Density-matrix bounds for CaBr₂ as the Ca–Br1 bond stretches, (8e, 8o)

The model geometry is linear, with these bond lengths in Å: each Ca–Br 2.60. From there Ca–Br1 is set to r = 2.6, 3.1, 3.8, 4.4, 5.2 and 6.5 Å, the pieces moving rigidly. At each point H is the Coulomb Hamiltonian of 8 electrons in the 8 natural orbitals of a ¹A₁ CASSCF/def2-SVP solution, with 41 inner orbitals (21 a₁, 2 a₂, 9 b₁, 9 b₂) kept full. This finite model is defined by its integrals in double precision, and its lower bounds say nothing about the continuum.

Orbitals at 2.6 Å (C2v labels; main atomic weights; outer means beyond the valence shells):
1 (a₁): σ on Br1; Br1 4p 70%, Br1 4s 19%
2 (b₁), 3 (b₂): Br2 4pπ
4 (a₁): Br2 4pσ
5 (b₁), 6 (b₂): outer Br2 dπ
7 (a₁): outer Br2 dσ
8 (a₁): partly outer σ

E(r) is H's lowest singlet eigenvalue, in millihartree (mEh) from −5821.077 hartree. The correlation energy will mean its depth below the restricted Hartree–Fock solution of H that is reached from Φ, the closed-shell determinant of these orbitals with most weight in that state. How do the lower bounds hold up along this path, and do MP2 or coupled cluster fall below them?

Energy bounds are rounded outwards (lower ones down, upper ones up), and MP2, CCSD and CCSD(T) energies towards E. The bounds' gaps, and the percentages that follow, come from the printed numbers.

⟨H⟩ is linear in the one- and two-electron density matrices (the moments), so its minimum under conditions that every state obeys is a lower bound, here certified in interval arithmetic. The minimizing moments are called the optimum. With annihilators a, occupations n = a†a and their total N, ⟨B†B⟩ ≥ 0 for any linear combination B of monomials aa (D), a†a† (Q) or a†a (G). For aaa (T1) or a†aa (T2), the three-electron terms cancel in ⟨B†B + BB†⟩ ≥ 0. The moments are spin-invariant, and obey the sum rules ⟨X(N − 8)⟩ = ⟨XS_z⟩ = 0 for X = 1 or a†a.

Full CI gives the trial state Ψ (¹A₁), which is numerically exact, so the gaps below are the lower bounds' own slack.
r | natural occupations | weight of Φ | correlation energy | E ≤
2.6 Å | 1.99 1.99 1.99 1.98 0.02 0.02 0.02 0.01 | 0.97 | 46.5 | −46.636
3.1 Å | 1.99 1.99 1.99 1.98 0.02 0.02 0.02 0.01 | 0.97 | 47.8 | −31.287
3.8 Å | 1.99 1.99 1.98 1.98 0.02 0.02 0.02 0.02 | 0.97 | 50.5 | 15.555
4.4 Å | 1.99 1.99 1.98 1.95 0.05 0.02 0.02 0.02 | 0.95 | 52.7 | 51.609
5.2 Å | 1.99 1.99 1.98 1.74 0.26 0.02 0.02 0.02 | 0.85 | 66.3 | 85.632
6.5 Å | 1.99 1.99 1.98 1.11 0.89 0.02 0.02 0.02 | 0.54 | 106 | 95.057

Lower bounds, with each gap as a share of the correlation energy:
r | DQ | DQG | DQG+T1 | DQG+T1+T2
2.6 Å | −222.5 (378%) | −49.91 (7.0%) | −47.140 (1.1%) | −46.682 (0.099%)
3.1 Å | −211.9 (378%) | −34.63 (7.0%) | −31.806 (1.1%) | −31.335 (0.10%)
3.8 Å | −190 (407%) | 12.11 (6.8%) | 15.009 (1.1%) | 15.505 (0.099%)
4.4 Å | −247 (567%) | 48.05 (6.8%) | 51.035 (1.1%) | 51.558 (0.097%)
5.2 Å | −268 (533%) | 81.77 (5.8%) | 84.861 (1.2%) | 85.577 (0.083%)
6.5 Å | −254 (329%) | 91.16 (3.7%) | 94.232 (0.78%) | 95.004 (0.050%)
mean seconds | 0.06 | 0.1 | 0.3 | 1.6

Next is the DQG optimum, uncertified. An eigenvalue is the least value of a condition's mean square over B with coefficients of norm 1 (– if above −10⁻⁵).
r | DQG gap | largest difference from Ψ's occupations | T1 eigenvalue | T2 eigenvalue | gap closed by T1
2.6 Å | 3.274 | 0.0037 | −0.0040 | −0.0060 | 85%
3.1 Å | 3.343 | 0.0038 | −0.0042 | −0.0063 | 84%
3.8 Å | 3.445 | 0.0040 | −0.0044 | −0.0066 | 84%
4.4 Å | 3.559 | 0.0041 | −0.0046 | −0.0067 | 84%
5.2 Å | 3.862 | 0.0048 | −0.0055 | −0.0071 | 80%
6.5 Å | 3.897 | 0.0049 | −0.0046 | −0.0073 | 79%

At 2.6 Å, Ψ has the leading weights |22220000⟩ 0.974, |21211010⟩ 0.0042, |22110110⟩ 0.0042 (digits are occupations of that point's natural orbitals, in order). The DQG optimum violates T2, for example on orbitals 2 [Br2 4pπ], 4 [Br2 4pσ], 5 [outer Br2 dπ] and 7 [outer Br2 dσ]. Take B₁ = a†₅↓a₅↑a₄↑ and B₂ = a†₇↓a₅↑a₂↑ (braces are anticommutators).
rounded mean of | Ψ | DQG
{B₁†, B₁} = n₄↑n₅↑(1−n₅↓) + (1−n₄↑)(1−n₅↑)n₅↓ = n₅↓ + n₄↑n₅↑ − n₄↑n₅↓ − n₅↑n₅↓ | 0.0030 | 0.0017
{B₂†, B₂} = n₂↑n₅↑(1−n₇↓) + (1−n₂↑)(1−n₅↑)n₇↓ | 0.0026 | −0.0002
{B₁†, B₂} = −[n₅↑ + (1−n₅↑)]a†₄↑a†₇↓a₅↓a₂↑ = −a†₄↑a†₇↓a₅↓a₂↑ | −0.0018 | −0.0026
The last column's −0.0002 for B₂ is already impossible, and the cross term makes it worse. For B = B₁ + B₂, ⟨B†B + BB†⟩ = 0.0017 − 0.0002 − 2×0.0026 = −0.0037, against 0.0020 in Ψ. Alone, this 2×2 block gives E ≥ −49.64, closing 8.2% of the gap.

That optimum also violates T1, for example on orbitals 2 [Br2 4pπ], 4 [Br2 4pσ], 5 [outer Br2 dπ] and 7 [outer Br2 dσ]. Take B₁ = a₇↑a₅↓a₂↑ and B₂ = a₇↓a₇↑a₄↑.
rounded mean of | Ψ | DQG
{B₁†, B₁} = n₂↑n₅↓n₇↑ + (1−n₂↑)(1−n₅↓)(1−n₇↑) = 1 − n₂↑ − n₅↓ − n₇↑ + n₂↑n₅↓ + n₂↑n₇↑ + n₅↓n₇↑ | 0.0029 | 0.0020
{B₂†, B₂} = n₄↑n₇↑n₇↓ + (1−n₄↑)(1−n₇↑)(1−n₇↓) | 0.0050 | 0.0000
{B₁†, B₂} = −[n₇↑ + (1−n₇↑)]a†₂↑a†₅↓a₇↓a₄↑ = −a†₂↑a†₅↓a₇↓a₄↑ | −0.0018 | −0.0026
In the last column B₂ has a mean square of about zero, which by Cauchy–Schwarz leaves no room for such a cross term. For B = B₁ + B₂, ⟨B†B + BB†⟩ = 0.0020 + 0.0000 − 2×0.0026 = −0.0032, against 0.0043 in Ψ. Alone, this 2×2 block gives E ≥ −49.81, closing 3.1% of the gap.

At 6.5 Å, where the DQG gap is largest in mEh, Ψ has the leading weights |22220000⟩ 0.541, |22202000⟩ 0.436, |12120110⟩ 0.0023. The DQG optimum violates T2, for example on orbitals 1 [Br2 4pπ], 3 [Br2 4pσ], 6 [outer Br2 dσ] and 7 [outer Br2 dπ]. Take B₁ = a†₇↓a₇↑a₃↑ and B₂ = a†₆↓a₇↑a₁↑.
rounded mean of | Ψ | DQG
{B₁†, B₁} = n₃↑n₇↑(1−n₇↓) + (1−n₃↑)(1−n₇↑)n₇↓ = n₇↓ + n₃↑n₇↑ − n₃↑n₇↓ − n₇↑n₇↓ | 0.0030 | 0.0012
{B₂†, B₂} = n₁↑(1−n₆↓)n₇↑ + (1−n₁↑)n₆↓(1−n₇↑) | 0.0025 | −0.0003
{B₁†, B₂} = −[n₇↑ + (1−n₇↑)]a†₃↑a†₆↓a₇↓a₁↑ = −a†₃↑a†₆↓a₇↓a₁↑ | 0.0018 | 0.0025
The last column's −0.0003 for B₂ is already impossible, and the cross term makes it worse. For B = B₁ − B₂, ⟨B†B + BB†⟩ = 0.0012 − 0.0003 − 2×0.0025 = −0.0041, against 0.0019 in Ψ. Alone, this 2×2 block gives E ≥ 91.60, closing 11% of the gap.

That optimum also violates T1, for example on orbitals 3 [Br2 4pσ], 6 [outer Br2 dσ] and 7, 8 [outer Br2 dπ]. Take B₁ = a₈↓a₈↑a₆↑, B₂ = a₇↓a₇↑a₆↑ and B₃ = a₆↑a₃↓a₃↑.
rounded mean of | Ψ | DQG
{B₁†, B₁} = n₆↑n₈↑n₈↓ + (1−n₆↑)(1−n₈↑)(1−n₈↓) = 1 − n₆↑ − n₈↑ − n₈↓ + n₆↑n₈↑ + n₆↑n₈↓ + n₈↑n₈↓ | 0.9835 | 0.9862
{B₂†, B₂} = n₆↑n₇↑n₇↓ + (1−n₆↑)(1−n₇↑)(1−n₇↓) | 0.9835 | 0.9862
{B₃†, B₃} = n₃↑n₃↓n₆↑ + (1−n₃↑)(1−n₃↓)(1−n₆↑) | 0.0049 | 0.0023
{B₁†, B₂} = [n₆↑ + (1−n₆↑)]a†₈↑a†₈↓a₇↓a₇↑ = a†₈↑a†₈↓a₇↓a₇↑ | 0.0026 | 0.0014
{B₁†, B₃} = [n₆↑ + (1−n₆↑)]a†₈↑a†₈↓a₃↓a₃↑ = a†₈↑a†₈↓a₃↓a₃↑ | −0.0456 | −0.0522
{B₂†, B₃} = [n₆↑ + (1−n₆↑)]a†₇↑a†₇↓a₃↓a₃↑ = a†₇↑a†₇↓a₃↓a₃↑ | −0.0456 | −0.0522
For B = B₁ + B₂ + 13B₃, the last column gives ⟨B†B + BB†⟩ = 0.9862 + 0.9862 + 169×0.0023 + 2×0.0014 − 26×0.0522 − 26×0.0522 = −0.3505, against 0.4291 in Ψ. Alone, this 3×3 block gives E ≥ 91.46, closing 7.7% of the gap.

MP2, CCSD (iterated from the CISD amplitudes) and CCSD(T) are floating-point values for the same H, on the restricted Hartree–Fock solution that Φ relaxes to. A value below a lower bound is marked with the first rung that shows it. A ? means that the printed bounds do not decide. Unmarked values lie above E.
r | HOMO–LUMO gap (hartree) | MP2 | CCSD | CCSD(T)
2.6 Å | 1.01 | −39.3 | −46.542 | −46.564
3.1 Å | 0.88 | −23.4 | −31.191 | −31.214
3.8 Å | 0.60 | 24.6 | 15.654 | 15.629
4.4 Å | 0.40 | 61.8 | 51.715 | 51.680
5.2 Å | 0.20 | 104.5 | 85.796 | 85.587 ?
6.5 Å | 0.10 | 139.1 | 95.30 | 92.2 < DQG+T1
CCSD(T) is below this H's exact energy at 6.5 Å, by at least 95.004 − 92.2 = 2.804 mEh (2.6% of the correlation energy).

One point's lower bound and another's upper bound enclose E(6.5 Å) − E(2.6 Å), which the trial energies put at 141.693.
conditions | at least | at most | width over that
DQG | 91.16 − (−46.636) = 137.796 | 95.057 − (−49.91) = 144.967 | 5.1%
DQG+T1 | 94.232 − (−46.636) = 140.868 | 95.057 − (−47.140) = 142.197 | 0.94%
DQG+T1+T2 | 95.004 − (−46.636) = 141.64 | 95.057 − (−46.682) = 141.739 | 0.070%
DQG proves that 2.6 Å is the lowest of these points in this orbital space, whereas DQ cannot rule out 3.1 Å, 3.8 Å, 4.4 Å, 5.2 Å or 6.5 Å.